The Neumann gap of a polyomino of 26 squares

· · · A · · · · · · ·
· · · B C · D · E · ·
· · · F G · H · I J ·
· · K L M N O P Q R S
· T U V · W · · · · ·
X Y · Z · · · · · · ·

With ∂ψ/∂n = 0 on the boundary of these 26 unit squares, the continuum −∇² has λ₁ = 0. Bound λ₂. Refine the bounds with high-order elements.

Bounds are rounded outwards (lower ones down, upper ones up). Widths come from the printed bounds.

Let m be the mean of ψ on a square. Over adjacent pairs, Σ(m − m′)² ≤ ∫|∇ψ|², and the variance within the squares is at most ∫|∇ψ|²/π². Adding the variances between and within them gives 1/λ₂ ≤ 1/a + 1/π², where a is the gap of the squares' graph Laplacian.

Dropping BF, FL, JR and UV leaves a tree. Join every pair of squares by its path. By Cauchy–Schwarz, 26/a is at most the largest total length of the paths through one link.

link | smaller side | sizes | each side's summed distances to it | total length
MN | DEHIJNOPQRSW | 12, 14 | 35, 38 | 12×14 + 14×35 + 12×38 = 1114
NO | DEHIJOPQRS | 10, 16 | 24, 53 | 10×16 + 16×24 + 10×53 = 1074
LM | KLTUVXYZ | 8, 18 | 18, 59 | 8×18 + 18×18 + 8×59 = 940
OP | EIJPQRS | 7, 19 | 14, 72 | 7×19 + 19×14 + 7×72 = 903
PQ | EIJQRS | 6, 20 | 8, 91 | 6×20 + 20×8 + 6×91 = 826
KL | KTUXY | 5, 21 | 10, 80 | 5×21 + 21×10 + 5×80 = 715
KU | TUXY | 4, 22 | 6, 101 | 4×22 + 22×6 + 4×101 = 624
GM | ABCFG | 5, 21 | 7, 73 | 5×21 + 21×7 + 5×73 = 617
TU | TXY | 3, 23 | 3, 123 | 3×23 + 23×3 + 3×123 = 507
IQ | EIJ | 3, 23 | 2, 114 | 3×23 + 23×2 + 3×114 = 457
CG | ABC | 3, 23 | 3, 95 | 3×23 + 23×3 + 3×95 = 423
TY | XY | 2, 24 | 1, 146 | 2×24 + 24×1 + 2×146 = 364
BC | AB | 2, 24 | 1, 118 | 2×24 + 24×1 + 2×118 = 308
QR | RS | 2, 24 | 1, 116 | 2×24 + 24×1 + 2×116 = 304
LV | VZ | 2, 24 | 1, 92 | 2×24 + 24×1 + 2×92 = 256
HO | DH | 2, 24 | 1, 90 | 2×24 + 24×1 + 2×90 = 252
XY | X | 1, 25 | 0, 170 | 25 + 170 = 195
AB | A | 1, 25 | 0, 142 | 25 + 142 = 167
RS | S | 1, 25 | 0, 140 | 25 + 140 = 165
EI | E | 1, 25 | 0, 138 | 25 + 138 = 163
IJ | J | 1, 25 | 0, 138 | 25 + 138 = 163
VZ | Z | 1, 25 | 0, 116 | 25 + 116 = 141
DH | D | 1, 25 | 0, 114 | 25 + 114 = 139
FG | F | 1, 25 | 0, 100 | 25 + 100 = 125
NW | W | 1, 25 | 0, 86 | 25 + 86 = 111

So a ≥ 13/557 and λ₂ ≥ 0.0232. The full Laplacian has the diagonal (1, 3, 2, 1, 1, 3, 3, 2, 3, 2, 2, 4, 3, 3, 3, 2, 3, 3, 1, 2, 3, 3, 1, 1, 2, 1). With 0.0415 taken off it, the pivots are 0.959, 1.92, 1.44, 0.959, 0.959, 2.25, 1.43, 0.915, 1.92, 1.44, 1.96, 2.75, 1.52, 2.30, 1.43, 1.26, 1.45, 0.983, −0.059, 1.96, 1.80, 1.55, 1.12, 0.959, 0.176, 0.0010. Only S's is negative, so a > 0.0415 and λ₂ ≥ 0.0413. From above, try a bilinear ψ with these corner values:

  ·   ·   · −10 −10   ·   ·   ·   ·   ·   ·   ·
  ·   ·   · −10 −10 −10   8   8  22  22   ·   ·
  ·   ·   · −10  −9  −9   8   7  22  22  22   ·
  ·   · −13 −11  −9  −5   5   9  18  21  22  23
  · −15 −14 −12 −10  −2   2  11  16  21  22  23
−17 −16 −15 −13 −13   0   0   ·   ·   ·   ·   ·
−16 −16 −16 −13 −13   ·   ·   ·   ·   ·   ·   ·

Summed from A to Z, ∫|∇ψ|² = (0 + 4 + 6 + 4 + 0 + 16 + 64 + 40 + 60 + 4 + 30 + 30 + 238 + 330 + 280 + 310 + 106 + 6 + 6 + 12 + 30 + 34 + 40 + 4 + 4 + 0)/6 = 829/3, ∫ψ² = (3600 + 3424 + 3252 + 2164 + 17424 + 3430 + 2332 + 1906 + 15528 + 17032 + 5640 + 3984 + 1636 + 156 + 1774 + 6712 + 13048 + 16644 + 18228 + 8106 + 6576 + 5200 + 16 + 9508 + 8932 + 6084)/36 = 45584/9 and ∫ψ = 3/4. Without its mean, ψ gives λ₂ ≤ 0.0546. On triangles of diameter h, Crouzeix–Raviart elements with Liu's correction, and conforming linear ones, give these lower and upper bounds:

h | edges | lower | upper | width/upper | time
1 | 179 | 0.0433 | 0.0558 | 22% | 10 ms
1/2 | 670 | 0.0468 | 0.0520 | 10% | 20 ms
1/4 | 2588 | 0.0483 | 0.0505 | 4.4% | 40 ms
1/8 | 10168 | 0.04901 | 0.04984 | 1.7% | 0.3 s (also bounding λ₃ to λ₆)

The finest mesh also proves λ₃ ≥ ρ = 0.176. For a normalized trial state u of energy Λ < ρ and a field σ with div σ = −Λu and σ·n = 0 on the walls, let η² = ∫|σ − ∇u|². Lehmann–Goerisch gives 1/λ₂ ≤ 1/Λ + ρη²/(Λ²(ρ − Λ)).

degree | triangles | η² | lower | upper Λ | width/upper | time
2 | 104 | 0.00178 | 0.0483 | 0.0507 | 4.7% | 10 ms
3 | 464, graded | 2.1×10⁻⁵ | 0.049411 | 0.049441 | 0.061% | 60 ms
4 | 824, graded | 5.9×10⁻⁷ | 0.04942530 | 0.04942613 | 0.0017% | 0.1 s